Quantum energy of scalar vibrations on a three-dimensional net with coordination 5 and 8 at T = 1/8

The infinite net has sites A, B and C in each cell (r₁,r₂,r₃). The bonds are A–B(−1,0,0), A–C, A–C(0,−1,0), A–C(0,0,−1), A–C(0,−1,−1), B–B(0,1,0), B–C, B–C(0,0,−1), C–C(0,0,1) and their translates, where a bare letter means cell 0. Each site has one displacement u, with mass 1. Bonds have energy ½κ(u − u′)², with κ = 1 on every bond. With ħ and Boltzmann's constant 1, bound W, the excess of the quantum over the classical mean energy per mode.

Bounds are rounded outwards (lower ones down, upper ones up), and the gaps between them come from the printed numbers.

W is the mean of g = T(y coth y − 1), y = 4√x, over the eigenvalues x = ω² of D, the matrix of force constants. As a sum of 2Tx/(x + ν²) over Matsubara frequencies ν, g(x) has derivatives of alternating sign. The absolute entries of D map the site weights (3, 2, 5) to (37, 27, 66), at most 27/2 times as much, so x ≤ 27/2.

Summing the squares in a row of Dᵏ gives the diagonal of D²ᵏ.
At A, D²: 5² + 5×1² = 30; D⁴: 30² + 4×12² + 10² + 6×2² + 16×1² = 1616; D⁶: 208² + 4×123² + 84² + 2×33² + 4×32² + 2×17² + 8×16² + 4×15² + 2×13² + 6×3² + 8×2² + 40×1² = 121100.
At B, D²: 5² + 5×1² = 30; D⁴: 30² + 2×12² + 3×10² + 2×2² + 20×1² = 1516; D⁶: 204² + 2×122² + 3×84² + 2×32² + 2×17² + 6×16² + 6×15² + 4×14² + 2×13² + 2×3² + 14×2² + 40×1² = 99300.
At C, D²: 8² + 8×1² = 72; D⁴: 72² + 2×13² + 6×12² + 2×2² + 22×1² = 6416; D⁶: 674² + 2×144² + 4×123² + 2×122² + 2×36² + 2×18² + 4×17² + 12×16² + 4×14² + 4×3² + 12×2² + 38×1² = 594406.

For k = 0, 1, …, the moments mₖ = ⟨xᵏ⟩ begin 1, 6, 44, 362, 9548/3, 87218/3, 271602, 2572282. The means of (27/2 − x)xᵏ begin 15/2, 37, 232, 5113/3, 41680/3, 120879.

A Gauss, Radau or Lobatto rule replaces the spectrum by a few weighted nodes with the same moments up to order K, fixing none, one or both ends of x's range as nodes. The others are the roots of a polynomial that is orthogonal under the weight which vanishes at those ends. The rule integrates a Hermite interpolant of g, whose remainder has one sign, so rules with a node at 0 give lower bounds and the others upper bounds.
K = 1: Lobatto gives (5/9) g(0) + (4/9) g(27/2), so W ≥ 0.760.
   Gauss gives g(6), so W ≤ 1.100.
K = 2: Radau gives (2/11) g(0) + (9/11) g(22/3), so W ≥ 1.005.
   Radau gives (225/257) g(74/15) + (32/257) g(27/2) ≈ 0.86284 + 0.21318, so W ≤ 1.077.
K = 3: Lobatto gives (371/3132) g(0) + 0.8162 g(232/37) + 0.06535 g(27/2) ≈ 0 + 0.9199 + 0.1119, so W ≥ 1.031.
   Gauss, from the roots of 4x² − 49x + 118, gives 0.5221 g((49 − 3√57)/8) + 0.4779 g((49 + 3√57)/8) ≈ 0.4085 + 0.6554, so W ≤ 1.064.
K = 4: Radau, from the roots of 177x² − 2376x + 6745, gives (277/6745) g(0) + 0.56225 g(4.0771) + 0.396682 g(9.34659) ≈ 0 + 0.49736 + 0.55679, so W ≥ 1.0541.
   Radau, from the roots of 2226x² − 25191x + 55418, gives 0.45373 g(2.9898) + 0.52796 g(8.3269) + 0.018310 g(27/2) ≈ 0.3356 + 0.6958 + 0.0313, so W ≤ 1.0627.
K = 5: Lobatto, from the roots of 83127x² − 1067832x + 2866511, gives 0.032935 g(0) + 0.52957 g(3.821) + 0.43119 g(9.025) + 0.0063040 g(27/2) ≈ 0 + 0.45139 + 0.59378 + 0.01079, so W ≥ 1.0559.
   Gauss, from the roots of 831x³ − 13752x² + 63479x − 76608, gives 0.19196 g(1.8972) + 0.4670 g(5.073) + 0.34105 g(9.5785) ≈ 0.10821 + 0.46754 + 0.48513, so W ≤ 1.0609.
K = 6: Radau, from the roots of 114912x³ − 2087931x² + 11278584x − 17692211, gives 0.016478 g(0) + 0.30101 g(2.7822) + 0.36381 g(5.730) + 0.31870 g(9.6576) ≈ 0 + 0.21342 + 0.38996 + 0.45537, so W ≥ 1.0587.
   Radau, from the roots of 7647075x³ − 121863948x² + 531125793x − 588317764, gives 0.1581 g(1.700) + 0.4784 g(4.791) + 0.36204 g(9.4446) + 0.001464 g(27/2) ≈ 0.0833 + 0.4638 + 0.5111 + 0.0025, so W ≤ 1.0607.

Gaps are relative to the last row's midpoint, W ≈ 1.06, and some odd K are skipped.
K | W ≥ | W ≤ | gap/W
6 | 1.0587 | 1.0607 | 0.19%
7 | 1.0591 | 1.0604 | 0.12%
8 | 1.05965 | 1.06025 | 0.057%
10 | 1.05992 | 1.06012 | 0.019%
12 | 1.060004 | 1.060068 | 0.0060%
14 | 1.060027 | 1.060051 | 0.0023%
16 | 1.0600359 | 1.0600445 | 0.00081%
These rules and 16 exact moments took 0.1 s. The Wigner–Kirkwood series begins 4 − 1408/45 + 370688/945 − 11173888/2025 ≈ −5153, with growing terms. At K = 8, knowing only x ≤ 27 gives W ≤ 1.06029, and having no ceiling W ≤ 1.06032, which multiply the gap by 1.1 and 1.1.

Taking diagonal elements on A alone, with moments 1, 5, 30, 208, 1616, 13620, …, bounds its kinetic energy per coordinate: 0.5443011 ≤ ⟨p²/2m⟩ ≤ 0.5443053, where classically it is 1/16.